A massless particle in the exponential well: local-energy bounds for a nonlocal operator

In the continuum in three dimensions (ħ = c = 1), H = |p| + V(r), where |p| = √(−∇²) and V = −25e^(−r). Bound the lowest level E for ℓ = 0, ℓ = 1 and ℓ = 3. Gaps are relative to the binding energy.

Bounds are rounded outwards (lower ones down, upper ones up). Gaps come from the printed numbers.

Dividing out r^ℓ turns each sector into the radial problem in D = 3 + 2ℓ dimensions. The kernel of |p| is negative off the diagonal, so Barta's inequality survives: E ≥ inf L, with L = V + (|p|ψ)/ψ, for any positive ψ. Take ψ = z^h Q(z), with z = a²/(a² + r²), h = (D + 1)/2 and a polynomial Q. Since z^h is the Poisson kernel, |p| acts on it by a derivative in a, and further derivatives give |p|z^(h+j) = z^h Tⱼ(z)/a, with T₀ = 2hz − 1 and Tⱼ₊₁ = Tⱼ + [Tⱼ/2 − (1 − z)(hTⱼ + zTⱼ′)]/(h + j). For each number of terms, a is chosen anew and linear programs choose Q, which is rounded to integers, and interval arithmetic proves each infimum. The tables show L at a few radii, the Ritz upper bound from the same functions, and the gap between the two bounds.

For ℓ = 0, D = 3, and the recursion starts with T₀ = −1 + 4z, T₁ = −1/4 − 2z + 6z², T₂ = −1/8 − z/2 − 3z² + 8z³ and T₃ = −5/64 − z/4 − 3z²/4 − 4z³ + 10z⁴.
- a = 0.3 and Q = 1 give L = V + (−10 + 40z)/3 ≥ −15.32, tightest at r ≈ 0.37. This ψ has ⟨|p|⟩ = 5 and ⟨V⟩ ≈ −19.59896.
- a = 0.25 and Q = 29 − 35z + 16z² give L = V + (−89 + 712z − 1032z² + 512z³)/Q ≥ −14.81, tightest at r ≈ 0.16 and 0.34.
- a = 0.3 and Q = 12 + 523z − 1607z² + 2339z³ − 1725z⁴ + 521z⁵ give L ≥ −14.685, tightest at r ≈ 0.14, 0.27 and 0.49.
- With two or four terms the search removed under 15% of the error, so no bound is listed.
terms | L(0.05) | L(0.15) | L(0.3) | L(0.6) | L(1.5) | lower | upper | gap | lower bound's time
1 | −14.14 | −14.18 | −15.19 | −14.39 | −8.40 | −15.32 | −14.598 | 4.9% | 6 ms
3 | −14.25 | −14.79 | −14.79 | −13.91 | −8.09 | −14.81 | −14.619 | 1.3% | 0.2 s
6 | −14.264 | −14.682 | −14.682 | −14.634 | −12.79 | −14.685 | −14.6489 | 0.25% | 0.4 s
With up to eight terms Ritz reaches −14.6489, which leaves a gap of 0.25% of the binding energy, itself about 14.6.

For ℓ = 1, D = 5, and the recursion starts with T₀ = −1 + 6z, T₁ = −1/6 − 2z + 8z², T₂ = −1/16 − 3z/8 − 3z² + 10z³ and T₃ = −1/32 − 3z/20 − 3z²/5 − 4z³ + 12z⁴.
- a = 0.4 and Q = 1 give L = V + (−5 + 30z)/2 ≥ −12.5, tightest at r = 0. This ψ has ⟨|p|⟩ = 25/4 and ⟨V⟩ ≈ −17.636.
- a = 0.4 and Q = 3 + z give L = V + (−95 + 480z + 240z²)/(12Q) ≥ −12, tightest at r ≈ 0 and 0.49.
- a = 0.3 and Q = 14 − 24z + 13z² give L = V + (−865 + 10170z − 18480z² + 10400z³)/(24Q) ≥ −11.64, tightest at r ≈ 0.50.
- a = 0.4 and Q = 9 + 34z − 67z² + 37z³ give L = V + (−5585 + 2676z + 216384z² − 392640z³ + 213120z⁴)/(192Q) ≥ −11.505, tightest at r ≈ 0.26 and 0.51.
- a = 0.4 and Q = 6 + 288z − 834z² + 1160z³ − 845z⁴ + 263z⁵ give L ≥ −11.46, tightest at r ≈ 0.23 and 0.45.
terms | L(0.08) | L(0.2) | L(0.4) | L(0.8) | L(2) | lower | upper | gap | lower bound's time
1 | −11.2 | −11.0 | −11.8 | −10.7 | −5.3 | −12.5 | −11.38 | 9.8% | 7 ms
2 | −10.70 | −10.76 | −11.88 | −10.96 | −5.47 | −12 | −11.392 | 5.3% | 0.2 s
3 | −9.04 | −11.60 | −11.52 | −10.76 | −5.39 | −11.64 | −11.403 | 2.1% | 0.2 s
4 | −10.647 | −11.421 | −11.469 | −10.921 | −6.03 | −11.505 | −11.4161 | 0.78% | 0.3 s
6 | −10.841 | −11.443 | −11.454 | −11.120 | −8.65 | −11.46 | −11.4177 | 0.37% | 0.4 s
With up to eight terms Ritz reaches −11.4178, which leaves a gap of 0.37% of the binding energy, itself about 11.4.

For ℓ = 3, D = 9, and the recursion starts with T₀ = −1 + 10z, T₁ = −1/10 − 2z + 12z², T₂ = −1/40 − z/4 − 3z² + 14z³ and T₃ = −1/112 − z/14 − 3z²/7 − 4z³ + 16z⁴.
- a = 0.5 and Q = 1 give L = V + (−2 + 20z) ≥ −7.67, tightest at r ≈ 0.72. This ψ has ⟨|p|⟩ = 9 and ⟨V⟩ ≈ −15.772.
- a = 0.5 and Q = 5 − z give L = V + (−49 + 520z − 120z²)/(5Q) ≥ −7.58, tightest at r ≈ 0.72.
- a = 0.5 and Q = 51 − 84z + 44z² give L = V + (−437 + 6670z − 11400z² + 6160z³)/(5Q) ≥ −7, tightest at r ≈ 0.36 and 0.60.
- a = 0.5 and Q = 12 + 293z − 1229z² + 2091z³ − 1695z⁴ + 543z⁵ give L ≥ −6.954, tightest at r ≈ 0.46 and 0.75.
- With four terms the search removed under 15% of the error, so no bound is listed.
terms | L(0.1) | L(0.3) | L(0.6) | L(1.2) | L(3) | lower | upper | gap | lower bound's time
1 | −5.39 | −5.81 | −7.52 | −6.57 | −2.70 | −7.67 | −6.772 | 13% | 7 ms
2 | −5.78 | −5.93 | −7.45 | −6.49 | −2.65 | −7.58 | −6.926 | 9.4% | 0.1 s
3 | −5.891 | −6.961 | −6.995 | −5.910 | −2.331 | −7 | −6.9297 | 1.0% | 0.2 s
6 | −4.418 | −6.945 | −6.942 | −6.550 | −4.040 | −6.954 | −6.9366 | 0.25% | 0.4 s
With up to eight terms Ritz reaches −6.9366, which leaves a gap of 0.25% of the binding energy, itself about 6.94.

The step from ℓ = 0 to ℓ = 1 is between 3.188 and 3.268.